Grand potential of free fermions on the Union Jack lattice with two types of bond at T = 1

The infinite Union Jack lattice has sites A and B in each cell (r₁,r₂). With a bare letter meaning cell 0, the bonds of type 1 are the translates of A–A(1,0), A–A(0,1), A–B(−1,0) and A–B(0,−1); those of type 2 are the translates of A–B and A–B(−1,−1). Spinless fermions hop with the one-particle matrix h, whose elements are −3 on type 1 and −1 on type 2, at zero chemical potential. With Boltzmann's constant 1, bound W = −T ln 2 − Ω, where Ω is the grand potential per site.

Bounds are rounded outwards (lower ones down, upper ones up), and the gaps between them come from the printed numbers.

Over h's eigenvalues ε, Ω = ⟨ε⟩/2 − T⟨ln 2cosh(ε/2T)⟩. So W is the mean of g(x) = ln cosh((1/2)√x) over the spectrum of x = h². As a sum of T ln(1 + x/ν²) over Matsubara frequencies ν, g has derivatives of alternating sign. The absolute entries of h map the site weights (2, 1) to (32, 16), at most 16 times as much, so x ≤ 256.

Summing the squares in a row of hᵏ gives the diagonal of h²ᵏ.
At A, h²: 6×3² + 2×1² = 56; h⁴: 56² + 2×27² + 2×19² + 2×18² + 8×9² + 6×6² + 4×3² = 6864; h⁶: 4×423² + 2×261² + 144² + 4×135² + 2×111² + 4×90² + 4×87² + 2×81² + 4×72² + 4×54² + 4×36² + 8×27² + 2×19² + 4×9² = 1090496.
At B, h²: 2×3² + 2×1² = 20; h⁴: 20² + 2×18² + 6×9² + 6×6² + 4×3² + 2×1² = 1788; h⁶: 2×261² + 2×111² + 8×90² + 2×81² + 72² + 4×54² + 4×36² + 8×27² + 2×19² + 4×18² + 4×9² + 4×3² = 269048.

For k = 0, 1, …, the moments mₖ = ⟨xᵏ⟩ begin 1, 38, 4326, 679772, 122803270, 24052416948, 4970283245340. The means of (256 − x)xᵏ begin 218, 5402, 427684, 51218362, 7385220172, 1187135493348.

A Gauss, Radau or Lobatto rule replaces the spectrum by a few weighted nodes with the same moments up to order K, fixing none, one or both ends of x's range as nodes. The others are the roots of a polynomial that is orthogonal under the weight which vanishes at those ends. The rule integrates a Hermite interpolant of g, whose remainder has one sign, so rules with a node at 0 give lower bounds and the others upper bounds.
K = 1: Lobatto gives (109/128) g(0) + (19/128) g(256), so W ≥ 1.084.
   Gauss gives g(38), so W ≤ 2.392.
K = 2: Radau gives 0.6662 g(0) + (722/2163) g(2163/19), so W ≥ 1.549.
   Radau gives 0.9428 g(2701/109) + 0.05718 g(256) ≈ 1.700 + 0.418, so W ≤ 2.118.
K = 3: Lobatto gives 0.5850 g(0) + 0.3858635 g(79.17142) + 0.029104 g(256) ≈ 0 + 1.44927 + 0.21266, so W ≥ 1.661.
   Gauss, from the roots of 1441x² − 257692x + 3558530, gives 0.8458 g(15.08) + 0.1542 g(163.7) ≈ 1.073 + 0.880, so W ≤ 1.953.
K = 4: Radau, from the roots of x² − 242.492x + 9717.07, gives 0.4969 g(0) + 0.41445 g(50.652) + 0.088653 g(191.84) ≈ 0 + 1.1879 + 0.5525, so W ≥ 1.740.
   Radau, from the roots of x² − 138.248x + 1463.90, gives 0.789379 g(11.5547) + 0.193648 g(126.693) + 0.016973 g(256) ≈ 0.82041 + 0.95561 + 0.12402, so W ≤ 1.901.

Gaps are relative to the last row's midpoint, W ≈ 1.83, and some odd K are skipped.
K | W ≥ | W ≤ | gap/W
5 | 1.776 | 1.869 | 5.1%
6 | 1.798 | 1.853 | 3.0%
7 | 1.809 | 1.843 | 1.9%
8 | 1.817 | 1.837 | 1.1%
10 | 1.8229 | 1.8305 | 0.42%
12 | 1.8251 | 1.8281 | 0.16%
14 | 1.8259 | 1.8272 | 0.071%
16 | 1.82633 | 1.82683 | 0.027%
18 | 1.82648 | 1.82669 | 0.011%
20 | 1.826542 | 1.826627 | 0.0046%
These rules and 20 exact moments took 0.2 s. The high-temperature series begins with about 4.750 − 22.53 + 236.0 − 3236 ≈ −3018, with growing terms. At K = 8, knowing only x ≤ 512 gives W ≤ 1.841, and having no ceiling W ≤ 1.843, which multiply the gap by 1.2 and 1.3.

The derivatives of ½√x tanh(√x/2T) and of √x alternate too. At K = 20, the first gives the energy −2.30578 ≤ ⟨H − μN⟩ ≤ −2.30505 per site, hence for the entropy s = (⟨H − μN⟩ − Ω)/T, 0.21390 ≤ s ≤ 0.21473. The second gives −2.425 ≤ Ω ≤ −2.384 at T = 0.